Anticommutation bounds for the XYZ model on an 11-site fragment of the kagome lattice

With Pauli matrices X, Y, Z on 11 sites, H is the sum of
2XᵢXⱼ + 3YᵢYⱼ − 4ZᵢZⱼ on i–j = 1–2, 1–3, 2–3, 3–5, 4–5, 4–6, 5–6, 6–7, 6–8, 7–8, 8–9, 9–10, 9–11, 10–11
Bound its lowest eigenvalue E₀.

Bounds, including those on the stars' eigenvalues, are rounded outwards (lower ones down, upper ones up). Percentages come from the printed bounds.

The 42 terms alone give E₀ ≥ −14×2 − 14×3 − 14×4 = −126. If strings P anticommute in pairs, (Σ cP)² = Σ c². Split H into such groups, and add up their minima:
  2X₁X₂ + 3Y₁Y₃ − 4Z₂Z₃ ≥ −√29
  3Y₁Y₂ − 4Z₁Z₃ + 2X₂X₃ ≥ −√29
  −4Z₁Z₂ + 2X₁X₃ + 3Y₂Y₃ ≥ −√29
  2X₃X₅ + 3Y₄Y₅ − 4Z₅Z₆ ≥ −√29
  3Y₃Y₅ − 4Z₄Z₅ + 2X₅X₆ ≥ −√29
  −4Z₃Z₅ + 2X₄X₅ + 3Y₅Y₆ ≥ −√29
  2X₄X₆ − 4Z₆Z₇ + 3Y₆Y₈ ≥ −√29
  3Y₄Y₆ + 2X₆X₇ − 4Z₆Z₈ ≥ −√29
  −4Z₄Z₆ + 3Y₆Y₇ + 2X₆X₈ ≥ −√29
  2X₇X₈ − 4Z₈Z₉ ≥ −√20
  3Y₇Y₈ + 2X₈X₉ ≥ −√13
  −4Z₇Z₈ + 3Y₈Y₉ ≥ −5
  2X₉X₁₀ + 3Y₉Y₁₁ − 4Z₁₀Z₁₁ ≥ −√29
  3Y₉Y₁₀ − 4Z₉Z₁₁ + 2X₁₀X₁₁ ≥ −√29
  −4Z₉Z₁₀ + 2X₉X₁₁ + 3Y₁₀Y₁₁ ≥ −√29
So E₀ ≥ −12×√29 − √20 − √13 − 5 ≥ −77.700.

Halving some terms between two groups does better:
  2X₁X₂ + 1.5Y₁Y₃ − 2Z₂Z₃ ≥ −√10.25
  3Y₁Y₂ − 4Z₁Z₃ + 2X₂X₃ ≥ −√29
  −4Z₁Z₂ + 2X₁X₃ + 3Y₂Y₃ ≥ −√29
  1.5Y₁Y₃ − 2Z₂Z₃ + 2X₃X₅ ≥ −√10.25
  3Y₃Y₅ − 4Z₄Z₅ + X₅X₆ ≥ −√26
  −4Z₃Z₅ + 3Y₄Y₅ + X₅X₆ ≥ −√26
  2X₄X₅ − 4Z₄Z₆ + 3Y₅Y₆ ≥ −√29
  2X₄X₆ + 3Y₆Y₇ − 4Z₆Z₈ ≥ −√29
  3Y₄Y₆ − 4Z₅Z₆ + 2X₆X₇ ≥ −√29
  −4Z₆Z₇ + X₆X₈ + 3Y₇Y₈ ≥ −√26
  X₆X₈ − 4Z₇Z₈ + 3Y₈Y₉ ≥ −√26
  3Y₆Y₈ + 2X₇X₈ − 4Z₈Z₉ ≥ −√29
  2X₈X₉ − 2Z₉Z₁₀ + 1.5Y₉Y₁₁ ≥ −√10.25
  2X₉X₁₀ − 4Z₉Z₁₁ + 3Y₁₀Y₁₁ ≥ −√29
  3Y₉Y₁₀ + 2X₉X₁₁ − 4Z₁₀Z₁₁ ≥ −√29
  −2Z₉Z₁₀ + 1.5Y₉Y₁₁ + 2X₁₀X₁₁ ≥ −√10.25
So E₀ ≥ −4×√10.25 − 8×√29 − 4×√26 ≥ −76.284.

Or split H into stars, each with half of each of one site's bonds. Their lowest eigenvalues are at least −4.188 for {1,2,4,7,10,11}, −6.233 for {3,5,8,9} and −8.14 for {6}, so E₀ ≥ −58.2.

From above, take a stabilizer state with Z₁Z₂ = Z₁Z₃ = Z₃Z₅ = Z₄Z₅ = Z₄Z₆ = Z₆Z₇ = Z₆Z₈ = Z₈Z₉ = Z₉Z₁₀ = Z₉Z₁₁ = +1. Then Z₂Z₃ = Z₁Z₂·Z₁Z₃ = +1, Z₅Z₆ = Z₄Z₅·Z₄Z₆ = +1, Z₇Z₈ = Z₆Z₇·Z₆Z₈ = +1 and Z₁₀Z₁₁ = Z₉Z₁₀·Z₉Z₁₁ = +1. The other 28 terms average 0, as each anticommutes with one of these (X₁X₂ with Z₁Z₃, Y₁Y₂ with Z₁Z₃, X₁X₃ with Z₁Z₂, Y₁Y₃ with Z₁Z₂, X₂X₃ with Z₁Z₂, Y₂Y₃ with Z₁Z₂, X₃X₅ with Z₁Z₃, Y₃Y₅ with Z₁Z₃, …). So E₀ ≤ −14×4 = −56.

A Lanczos vector on 2048 states certifies E₀ ≤ −56.42826. Relative to that upper bound, the groups are 35% off, the stars 3.1% and the stabilizer state 0.76%. A moment bound minimizes ⟨H⟩ requiring only ⟨O†O⟩ ≥ 0, for O in the span of 1 and:
  the 33 single Paulis (63 moments after symmetry): E₀ ≥ −96.001, 70% off
  the 42 terms, knowing only which anticommute (Lovász): E₀ ≥ −75.805, 34% off
  the terms, with their true products (258 moments): E₀ ≥ −56.582, 0.27% off
  + all strings on a site or bond (525 moments, 0.2 s): E₀ ≥ −56.500, 0.13% off
  + products of touching terms (1449 moments, 2 s): E₀ ≥ −56.4285, <0.001% off

Uncertified means of each type of term:
term | Lovász | last relaxation | a ground state
XX | −0.388 | 0.062 | 0.062
YY | −0.559 | −0.060 | −0.060
ZZ | 0.740 | 0.994 | 0.994